Classical Heisenberg spins on the hexagonal lattice of chains, with J₁, J₂, J₄ and J₅

The infinite hexagonal lattice of chains consists of the integer points (x, y, z), with metric R² = 3x² + 3xy + 3y² + 2z². Each site has a classical unit vector S in three dimensions, and H = Σ J Sᵢ·Sⱼ, counting each pair once, with couplings labelled by symmetry class.

class | R² | example | pairs per site
1 | 2 | (0,0,0) to (0,0,1) | 1
2 | 3 | (0,0,0) to (1,0,0) | 3
4 | 8 | (0,0,0) to (0,0,2) | 1
5 | 9 | (0,0,0) to (1,1,0) | 3

Bound the ground-state energy per site, E₀, for (J₁, J₂, J₄, J₅) = (4, −3, 2, 3), (−6, 1, −1, −1), (20, −5, −18, 10) and (−12, −8, −2, 1).

Upper bounds given as decimals are rounded up. Gaps come from the printed bounds.

The Luttinger–Tisza method relaxes |S| = 1 on every site to ⟨|S|²⟩ = 1 on average. The energy is then a quadratic form in Fourier modes, so E₀ ≥ min λ(k), where λ is Λ = ½ Σ J e^(ik·r), summed over the separations r. Here k·r = ux + vy + wz.
Λ = J₁ cos w + J₂(cos u + cos(u−v) + cos v) + J₄ cos 2w + J₅(cos(2u−v) + cos(u+v) + cos(u−2v))

Symmetric points of the zone give:
k₁ = (0°, 0°, 0°): J₁ + 3J₂ + J₄ + 3J₅
k₂ = (180°, 0°, 0°): J₁ − J₂ + J₄ − J₅
k₃ = (0°, 0°, 180°): 3J₂ + J₄ + 3J₅ − J₁
k₄ = (120°, −120°, 0°): (2J₁ − 3J₂ + 2J₄ + 6J₅)/2
k₅ = (180°, 0°, 180°): J₄ − J₁ − J₂ − J₅
k₆ = (−120°, 120°, 180°): (2J₄ + 6J₅ − 2J₁ − 3J₂)/2

For (4, −3, 2, 3), in terms of each class's mean C = ⟨Sᵢ·Sⱼ⟩, the energy per site is E = 4C₁ − 9C₂ + 2C₄ + 9C₅ ≥ −24. A squared sum of the spins a, b, c, … of a cluster is never negative, and averaging it over the cluster's symmetry images constrains these means. Brackets give the classes of its pairs.
On the straight row a (0,0,0), b (0,0,1), c (0,0,2) [ab, bc in class 1; ac in 4], L₁ = ⟨|a + b + c|²⟩ = 3 + 4C₁ + 2C₄ ≥ 0.
On the centred triangle a (1,−1,0), b (−1,0,0), c (0,0,0), d (0,1,0) [ac, bc, cd in 2; ab, ad, bd in 5], ⟨|a + b − c + d|²⟩ = 4 − 6C₂ + 6C₅, so L₂ = 2 − 3C₂ + 3C₅ ≥ 0. So E + 9 = L₁ + 3L₂ ≥ 0.
In floating point, λ = 6, 6, −2, 39/2, −2, 23/2 at the symmetric points. The least found is −9, at k = (90°, 0°, 120°).
Coplanar spins at azimuth k·r on the site at r, with k = (90°, 0°, 120°), all at polar angle 90° (as whenever none is given), have C = (−1/2, 1/3, −1/2, −1/3) and E = −9. So E₀ = −9. Relative to the size of the upper bound, the gaps were 167% (bonds) and 0 (squares). The lower bound used only ⟨|S|²⟩ = 1, so it holds for every mode. The uniform mode has eigenvalue 6, so at magnetization M, E ≥ −9 + 15M², and a field h ≥ 30, which adds −hM, saturates the spins.

For (−6, 1, −1, −1), E = −6C₁ + 3C₂ − C₄ − 3C₅ ≥ −13.
On (0,0,0), (1,0,0), (0,1,0) [all pairs in class 2], ⟨|a + b + c|²⟩ = 3 + 6C₂, so L₃ = 1 + 2C₂ ≥ 0. So E + 23/2 = (3/2)L₃ + 6(1 − C₁) + (1 − C₄) + 3(1 − C₅) ≥ 0.
Here λ = −7, −7, 5, −23/2, 5, 1/2 at the symmetric points. The least found is −23/2, at k₄.
Coplanar spins with k = (120°, −120°, 0°) have C = (1, −1/2, 1, 1) and E = −23/2. So E₀ = −23/2. The gaps were 13% (bonds) and 0 (squares).

For (20, −5, −18, 10), E = 20C₁ − 15C₂ − 18C₄ + 30C₅ ≥ −83.
On the sites of L₂, L₄ = ⟨|2a + 2b − c + 2d|²⟩ = 13 − 12C₂ + 24C₅ ≥ 0. So E + 217/4 = (5/4)L₄ + 20(1 + C₁) + 18(1 − C₄) ≥ 0.
Here λ = 17, −3, −23, 79/2, −43, −1/2 at the symmetric points. A numerical search suggests the line k = (q, 0, 180°). Along it, with t = cos q, λ = 20t² + 10t − 53, which is least at t = −1/4, where it is −217/4. The least found is −217/4, at k = (104.5°, 0°, 180°).
Coplanar spins with k = (104.5°, 0°, 180°) have C = (−1, 0.16641, 1, −0.45846) and E ≤ −54.2499. So −217/4 ≤ E₀ ≤ −54.2499. The gaps were 53% (bonds) and 0.00018% (squares, at the level of rounding).

For (−12, −8, −2, 1), E = −12C₁ − 24C₂ − 2C₄ + 3C₅ ≥ −41.
On (0,0,0), (1,0,0), (1,1,0) [ab, bc in 2; ac in 5], ⟨|2b − a − c|²⟩ = 6 − 8C₂ + 2C₅, so L₅ = 3 − 4C₂ + C₅ ≥ 0. So E + 35 = 3L₅ + 12(1 − C₁) + 12(1 − C₂) + 2(1 − C₄) ≥ 0.
Here λ = −35, −7, −11, 1, 17, 25 at the symmetric points. The least found is −35, at k₁.
Collinear spins with k = (0°, 0°, 0°) have C = (1, 1, 1, 1) and E = −35. So E₀ = −35. The gaps were 17% (bonds) and 0 (squares).